Is there a gap in a qutrit chain with the moves 01 ↔ 10, 02 ↔ 20 and 12 ↔ 21?

Each site of an infinite chain has the states |0⟩, |1⟩, |2⟩, and H = Σhᵢ, where hᵢ acts on 2 consecutive sites as 3P₁ + P₂ + P₃ + P₄, with orthogonal projectors on
P₁: |01⟩ − |10⟩
P₂: |02⟩ − 2|20⟩
P₃: 2|12⟩ − |21⟩
P₄: the span of |11⟩, |22⟩
Bound Δ, the infimum of the positive spectrum over all finite defects and domain walls between zero-energy states.

Lower bounds on the levels εₘ are rounded down.

The moves conserve the counts N(1) and N(2). Up to period 3, the repeating pattern on which no term acts is 0.

On 3 sites, h₁+h₂ splits the strings on which it acts into connected classes:
001 010 100: [[3,−3,0], [−3,6,−3], [0,−3,3]]/2, eigenvalues 0, 3/2, 9/2
002 020 200: [[1,−2,0], [−2,5,−2], [0,−2,4]]/5, eigenvalues 0, 3/5, 7/5
011 101 110: [[5,−3,0], [−3,6,−3], [0,−3,5]]/2, characteristic polynomial (2x − 5)(2x² − 11x + 6), eigenvalues (11 − √73)/4, 5/2, (11 + √73)/4
012 021 102 120 201 210: [[23,−4,−15,0,0,0], [−4,4,0,0,−4,0], [−15,0,17,−4,0,0], [0,0,−4,16,0,−4], [0,−4,0,0,23,−15], [0,0,0,−4,−15,17]]/10, characteristic polynomial x(50x² − 200x + 83)(50x³ − 300x² + 483x − 198), eigenvalues 0, (20 − 3√26)/10, 0.632, 1.72, (20 + 3√26)/10, …
022 202 220 (and 2 more with this spectrum): [[6,−2,0], [−2,5,−2], [0,−2,9]]/5, eigenvalues 3/5, 7/5, 2
111 (and 1 more with this spectrum): 2

Lower bounds. Let εₘ be the least nonzero level of m consecutive terms with open ends. Terms more than 1 apart commute, so their products are ≥ 0, and ‖h‖ ≤ 3. Squaring the block and adding its translates, as Knabe did, then gives Δ ≥ (mεₘ − 3)/(m − 1), which no length below makes positive. A semidefinite program also looks for a γ for which H² − γH splits into positive m-term pieces and positive distant products, so Δ ≥ γ.
m | largest matrix | εₘ ≥ | in the class of | unknowns in the program | γ | seconds
2 | 6 | 0.4702 | 012 | 5 | fails (≈ −0.021) | 0.02
3 | 12 | 0.2977 | 0012 | 47 | none | 0.03
4 | 30 | 0.2191 | 00012 | 339 | none | 0.08
5 | 90 | 0.1731 | 000012 | – | not run | 0.05
6 | 210 | 0.1350 | 0000112 | – | not run | 0.2

Upper bounds. H maps a finite defect in such patterns only to other shapes and positions of it, and any positive level among these is at least Δ (z is the Bloch phase per step, tried at ±1). A search of hundreds of defects for low levels gave these examples:
- …000 2 000… only hops, in steps of 1. On it 5H = 5 − 2z − 2z⁻¹. At z = 1 this is 1/5.
- …000 1 000… only hops, in steps of 1. On it 2H = 6 − 3z − 3z⁻¹. Its rank is 0 at z = 1 but 1 at z = −1. So a band rises continuously from zero, as about 1.5 times the squared change in wave number.

Hence Δ = 0, and no block of any length could give a positive bound.